Critical couplings of the well 1/(1 + r)⁴, from Birman–Schwinger traces

In the continuum in three dimensions, H = −∇² − g v(r) (ħ = 1, mass ½), with v(r) = 1/(1 + r)⁴. Bound states with ℓ = 1 appear at couplings g₁ < g₂ < …. Bound the first two from the sums Tₙ = Σⱼ gⱼ⁻ⁿ, then repeat for ℓ = 2 and for ℓ = 3.

Bounds are rounded outwards (lower ones down, upper ones up). Percentages come from the printed numbers.

At zero energy the radial function is r f, with f″ + 4f′/r = −g v f and f(0) = 1. It decays when the Jost function D(g) = f(∞) vanishes. Expanding f = Σ(−g)ⁿfₙ gives f₀ = 1 and fₙ₊₁(r) = ∫₀^r s v(s) [1 − (s/r)³] fₙ(s) ds/3, and these nested integrals were enclosed with piecewise Taylor polynomials in 0.9 s. With D = Σ(−g)ⁿdₙ:

d₁ = ∫ r v dr/3 = 1/18 ≈ 0.05555556
d₂ ≈ 0.001290054, d₃ ≈ 0.00001708621, d₄ ≈ 1.479297×10⁻⁷, d₅ ≈ 9.065275×10⁻¹⁰, d₆ ≈ 4.146521×10⁻¹²

Decimals are shown rounded, and later steps use unrounded values. D is the determinant Π(1 − g/gⱼ) of a positive kernel, so T₁ = d₁, T₂ = d₁T₁ − 2d₂, and so on by Newton's identities:

T₂ ≈ 0.003086419753 − 0.002580107996 ≈ 0.00050631176
T₃ ≈ 0.0000281284309 − 0.0000716696666 + 0.0000512586276 ≈ 7.7173919×10⁻⁶
T₄ ≈ 4.28743996×10⁻⁷ − 6.53169506×10⁻⁷ + 9.49233844×10⁻⁷ − 5.91718768×10⁻⁷ ≈ 1.3308957×10⁻⁷
T₅ ≈ 2.4032822×10⁻⁹, T₆ ≈ 4.4268898×10⁻¹¹

Positivity means Tₙ^(−1/n) < g₁ < Tₙ₋₁/Tₙ. By Bonferroni's inequalities, the first zero of D cut off at order n is a lower bound for odd n and an upper one for even n. A validated node count gives 53.322 < g₁ < 53.323, and brackets give each printed bound's relative error, from the middle of that interval.

n | Tₙ^(−1/n) | Tₙ₋₁/Tₙ | zero at order n
1 | 18.0 (66%) | none | 18.0 (66%)
2 | 44.4 (17%) | 109.8 (106%) | none
3 | 50.6 (5.1%) | 65.7 (23%) | 31.3 (41%)
4 | 52.35 (1.8%) | 58.0 (8.8%) | none
5 | 52.94 (0.72%) | 55.4 (3.9%) | 44.3 (17%)
6 | 53.16 (0.30%) | 54.29 (1.8%) | none

Four traces also define a 2×2 Ritz problem, (T₁ − gT₂)(T₃ − gT₄) = (T₂ − gT₃)², or g² − 445.4585g + 22026.27 = 0. Its roots G₁ ≈ 56.651 and G₂ ≈ 388.81 give g₁ ≤ 56.7, 1.4 times closer than T₃/T₄, and g₂ ≤ 389. Taking G₂⁻⁴ ≈ 4.38×10⁻¹¹ out of T₄ raises that trace's bound from 52.3557 to g₁ ≥ 52.3600, which removes 0.44% of its error. Taking G₁⁻³ ≈ 5.5002×10⁻⁶ out of T₃ gives g₂ ≥ 76, which is 28% below the node count's g₂ ≈ 105.43.

For ℓ = 2, the kernel is [1 − (s/r)⁵]/5:
d₁ = ∫ r v dr/5 = 1/30 ≈ 0.03333333
d₂ ≈ 0.0004993749, d₃ ≈ 4.518192×10⁻⁶, d₄ ≈ 2.797126×10⁻⁸
T₂ ≈ 0.0011111111 − 0.0009987497 ≈ 0.0001123614
T₃ ≈ 3.74537885×10⁻⁶ − 0.00001664582909 + 0.00001355457621 ≈ 6.541260×10⁻⁷
T₄ ≈ 2.18041988×10⁻⁸ − 5.61104426×10⁻⁸ + 1.506064023×10⁻⁷ − 1.118850490×10⁻⁷ ≈ 4.415110×10⁻⁹
Then g² − 1080.122g + 134577.5 = 0, so 122.6 ≤ g₁ ≤ 144 and, from T₄, 148 ≤ g₂ ≤ 937.

For ℓ = 3, the kernel is [1 − (s/r)⁷]/7:
d₁ = ∫ r v dr/7 = 1/42 ≈ 0.02380952
d₂ ≈ 0.0002628056, d₃ ≈ 1.799774×10⁻⁶, d₄ ≈ 8.633754×10⁻⁹
T₂ ≈ 0.0005668934 − 0.0005256112 ≈ 0.00004128220
T₃ ≈ 9.829094×10⁻⁷ − 6.2572765×10⁻⁶ + 5.3993224×10⁻⁶ ≈ 1.249553×10⁻⁷
T₄ ≈ 2.97512662×10⁻⁹ − 1.084919301×10⁻⁸ + 4.285176503×10⁻⁸ − 3.453501686×10⁻⁸ ≈ 4.426818×10⁻¹⁰
Then g² − 2022.368g + 477596.9 = 0, so 218 ≤ g₁ ≤ 274 and, from T₄, 248 ≤ g₂ ≤ 1750.

In these two cases node counts give g₁ ≈ 128.69 and 236.02, and g₂ ≈ 203.37 and 333.30, so g₂/g₁ goes from 1.98 to 1.58 and 1.41. Bargmann's 1/T₁ now falls short of g₁ by 77% and 82%, and T₂^(−1/2) by 27% and 34%. These intervals don't order the second ℓ = 1 level and the first ℓ = 3 level, which the node count puts at g ≈ 105.43 and 236.02.